Diffusion coefficient of a lattice gas whose particles have two internal states

Each site of an infinite chain is empty (0) or holds one particle, in state X or Y. Strings of adjacent sites change at these rates:
X0 ⇌ 0X: 1 both ways
XY ⇌ YX: 2 both ways
X ⇌ Y: 1 both ways
In equilibrium the sites are independent, and 0, X, Y have probabilities 1/3, 1/3, 1/3. Particles are conserved, so there is no gap: if nothing else is conserved, hydrodynamics predicts that a wave of small wave number k relaxes at the rate Dk². Bound the Green–Kubo coefficient D.

Bounds are rounded outwards (lower ones down, upper ones up). Percentages come from the printed bounds, and the one after “at least” is rounded down.

The density is 2/3, and the particle number's variance per site is χ = 2/9. By the Varadhan–Spohn formula, Dχ is the infimum of ΣPc(d + δG)². The sum is over the forward moves, of probability P, rate c and particle displacement d, and δG is the change in any weighted count G of local patterns. G = 0 gives Dχ ≤ (1/9) = 1/9, so D ≤ 1/2.

Upper bounds. Let N count a pattern, with * for any site. Scaling one count optimally removes b²/A, where b = ΣPc·d·δG and A = ΣPc·δG². For G = N(XY) − N(YX), the flux Pc splits by (d, δG), apart from (0, 0), as (0, −2): 2/81, (0, −1): 14/81, (0, 1): 2/27, (1, 0): 4/81, (1, 1): 4/81, (1, 2): 1/81. The distinct gains from a pattern of up to 3 sites that contains no 0, alone or less its mirror image:
G | b | A | D ≤
N(XY) | 1/27 | 25/81 | 0.4800
N(XXY) | 1/81 | 112/729 | 0.4956
N(XY) − N(YX) | 2/27 | 4/9 | 0.4445
N(XXY) − N(YXX) | 2/81 | 14/81 | 0.4842
Together, N(XY) − N(YX) and N(X*Y) − N(Y*X) have A = [[12,−4], [−4,12]]/27 and b = (2/27, 0). The weights −A⁻¹b = (−3/16, −1/16) remove b·A⁻¹b, and give D ≤ 0.4375.

Lower bounds. Take other reversible rates a, of either sign, on the same moves, such that forward minus backward rates in a window equal h(window less its last site) − h(window less its first). Then ΣPa·δG = 0 for every G, and Cauchy–Schwarz gives Dχ ≥ (ΣPad)²/Σ(Pa²/c).
With each rule padded to 2 sites (an odd extra site goes on the right), take a = 1 for X0→0X, 1 for XY→YX, and otherwise 0. Then h = [X], where brackets test a pattern. So Dχ ≥ (1/9)²/(1/6), and D ≥ 1/3.
With each rule padded to 3 sites (an odd extra site goes on the right), take a = 7 for X00→0X0, 7 for X0X→0XX, 7 for X0Y→0XY, 3 for XY0→YX0, 3 for XYX→YXX, 3 for XYY→YXY, 2 for 0XX→0YX, 2 for 0XY→0YY, −2 for XX0→XY0, −2 for YX0→YY0, and otherwise 0. Then h = 7[X*] − 2[XX] − 2[XY] + 2[YX] + 2[YY]. So Dχ ≥ (7/9)²/(353/54), and D ≥ 147/353.

Optimizing over all patterns, or all such rates, within a window:
sites | independent choices of a | D ≥ | D ≤ | seconds
2 | 1 | 0.3333 | 0.4445 | <0.01
3 | 3 | 0.4166 | 0.4369 | 0.01
4 | 10 | 0.4227 | 0.4357 | 0.07
5 | 28 | 0.4326 | 0.4355 | 0.6
6 | 87 | 0.4337 | – | 0.6

So 0.4337 ≤ D ≤ 0.4355, a width of 0.41% of the upper bound. The uncorrelated estimate G = 0 is too high by at least 14%. With the same rates at other densities (a on 5 sites, G on 4):
density | bound from G = 0 | D ≥ | D ≤
2/11 | 0.5000 | 0.4853 | 0.4856
2/5 | 0.5000 | 0.4644 | 0.4655
6/7 | 0.5000 | 0.4039 | 0.4101
18/19 | 0.5000 | 0.3881 | 0.3964